A colour centre with 12 nuclei, in a field

An electron spin 1/2 has H = 60 Sᶻ + Σ A S·I (model values, MHz) with 1 × ¹⁵N (I = 1/2, A = 24), 3 × ¹³C (I = 1/2, A = 5), 2 × ¹³C (I = 1/2, A = 4) and 6 × ¹³C (I = 1/2, A = −12). Bound the lowest energy E at M = Sᶻ + Σ Iᶻ = −5/2, −1/2 and 3/2.

Bounds are rounded outwards (lower ones down, upper ones up), and the pieces' minima and the coefficients in Hψ/ψ are rounded down. Gains and percentages come from the printed bounds.

A star of bonds has no sign problem, so by Perron–Frobenius each group's total spin K is maximal in the lowest state, K = (1/2, 3/2, 1, 3). Give each a piece A S·K + βSᶻ − μm, with m = Sᶻ + Kᶻ. These sum to H − μM if Σβ = 60 + 3μ, and then E ≥ μM + the sum of their minima. Their lower Breit–Rabi levels are −A/4 − μm − ½√(A²(K+½)² + 2Aβm + β²), or AK/2 ± β/2 − μm in the stretched states m = ±(K+½). With μ = 0, β = (42, 10, 8, 0) gives E ≥ −30.187 − 9.911 − 6.745 − 18.000 = −64.843 at every M.

Barta's bound is E ≥ min Hψ/ψ for any ψ > 0, with the off-diagonal elements made negative. View a group as 2K qubits with n up, and take ψ = Π zⁿ. To the diagonal energy, flip-flops add −Σ|A|z(2K − n)/2 with the electron up, and −Σ|A|n/(2z) with it down.

M = −5/2. The basis state Sᶻ = −1/2, Kᶻ = (1/2, 3/2, −1, −3) gives E ≤ −(60 + 24×1/2 + 5×3/2 − 4×1 + 12×3)/2 = −55.75. With μ = −2.4 the minima are:
  A = 24, β = 38.4, at m = 0: −6 − ½√(24² + 38.4²) ≥ −28.642
  A = 5, β = 16.1, at m = 0: −1.25 − ½√(10² + 16.1²) ≥ −10.727
  A = 4, β = 11, at m = −1/2: −1 − 1.2 − ½√(6² − 44 + 11²) ≥ −7.516
  A = −12, β = −12.7, at m = −5/2: 3 − 6 − ½√(42² − 762 + 12.7²) ≥ −20.054
So E ≥ −28.642 − 10.727 − 7.516 − 20.054 + 6 = −60.939. With z = (3.3, 3, 1.5, 0.64), Hψ/ψ is at least:
  electron up, Σn = 3: −54.89 + 51.6n₁ + 10n₂ + 5n₃ − 2.16n₄, least at (0, 0, 0, 3): −61.37
  electron down, Σn = 4: −36.25 − 15.637n₁ − 3.334n₂ − 3.334n₃ − 3.375n₄, least at (1, 0, 0, 3): −62.012
So E ≥ −62.012 by Barta. Diagonalizing 35 states certifies [−57.6791, −57.6790], with ⟨Kᶻ⟩ ≈ (0.47, 1.25, −0.77, −2.97).

M = −1/2. The basis state Sᶻ = −1/2, Kᶻ = (1/2, 3/2, 1, −3) gives E ≤ −(60 + 24×1/2 + 5×3/2 + 4×1 + 12×3)/2 = −59.75. With μ = −1.7 the minima are:
  A = 24, β = 43.7, at m = 0: −6 − ½√(24² + 43.7²) ≥ −30.929
  A = 5, β = 11.5, at m = 0: −1.25 − ½√(10² + 11.5²) ≥ −8.870
  A = 4, β = 9.3, at m = 1/2: −1 + 0.85 − ½√(6² + 37.2 + 9.3²) ≥ −6.469
  A = −12, β = −9.6, at m = −7/2 (stretched): −18 + 4.8 − 5.95 ≥ −19.150
So E ≥ −30.929 − 8.870 − 6.469 − 19.150 + 0.85 = −64.568. With z = (2.98, 2.98, 2.94, 0.691), Hψ/ψ is at least:
  electron up, Σn = 5: −58.496 + 47.76n₁ + 9.95n₂ + 7.88n₃ − 1.854n₄, least at (0, 0, 0, 5): −67.766
  electron down, Σn = 6: −36.25 − 16.027n₁ − 3.339n₂ − 2.681n₃ − 2.684n₄, least at (1, 3, 0, 2): −67.662
So E ≥ −67.766 by Barta. Diagonalizing 47 states certifies [−61.52264, −61.52263], with ⟨Kᶻ⟩ ≈ (0.48, 1.49, 0.99, −2.98).

M = 3/2. The basis state Sᶻ = −1/2, Kᶻ = (1/2, 3/2, 1, −1) gives E ≤ −(60 + 24×1/2 + 5×3/2 + 4×1 + 12×1)/2 = −47.75. With μ = 3.3 the minima are:
  A = 24, β = 27, at m = 0: −6 − ½√(24² + 27²) ≥ −24.063
  A = 5, β = 5, at m = 1: −1.25 − 3.3 − ½√(10² + 50 + 5²) ≥ −11.165
  A = 4, β = 4.9, at m = 1/2: −1 − 1.65 − ½√(6² + 19.6 + 4.9²) ≥ −7.112
  A = −12, β = 33, at m = −1/2: 3 + 1.65 − ½√(42² + 396 + 33²) ≥ −23.850
So E ≥ −24.063 − 11.165 − 7.112 − 23.850 + 4.95 = −61.24. With z = (2.47, 3.23, 4.29, 2.76), Hψ/ψ is at least:
  electron up, Σn = 7: −134.135 + 41.64n₁ + 10.575n₂ + 10.58n₃ + 10.56n₄, least at (0, 1, 0, 6): −60.2
  electron down, Σn = 8: −36.25 − 16.859n₁ − 3.274n₂ − 2.467n₃ + 3.826n₄, least at (1, 3, 2, 2): −60.213
So E ≥ −60.213 by Barta. Diagonalizing 43 states certifies [−53.6165, −53.6164], with ⟨Kᶻ⟩ ≈ (0.45, 1.47, 0.99, −0.97).

Each bound's distance from the upper end of E's enclosure, relative to that end's gain below the basis state. The last two bounds optimize a log ψ that is quadratic in the n's:
M | gain | pieces | Barta | quadratic, lower | quadratic, upper
−5/2 | 1.929 | 169% | 225% | −57.90 (11%) | −57.6726 (0.33%)
−1/2 | 1.77263 | 172% | 352% | −61.5240 (0.077%) | −61.52239 (0.014%)
3/2 | 5.8664 | 130% | 112% | −54.46 (14%) | −53.6096 (0.12%)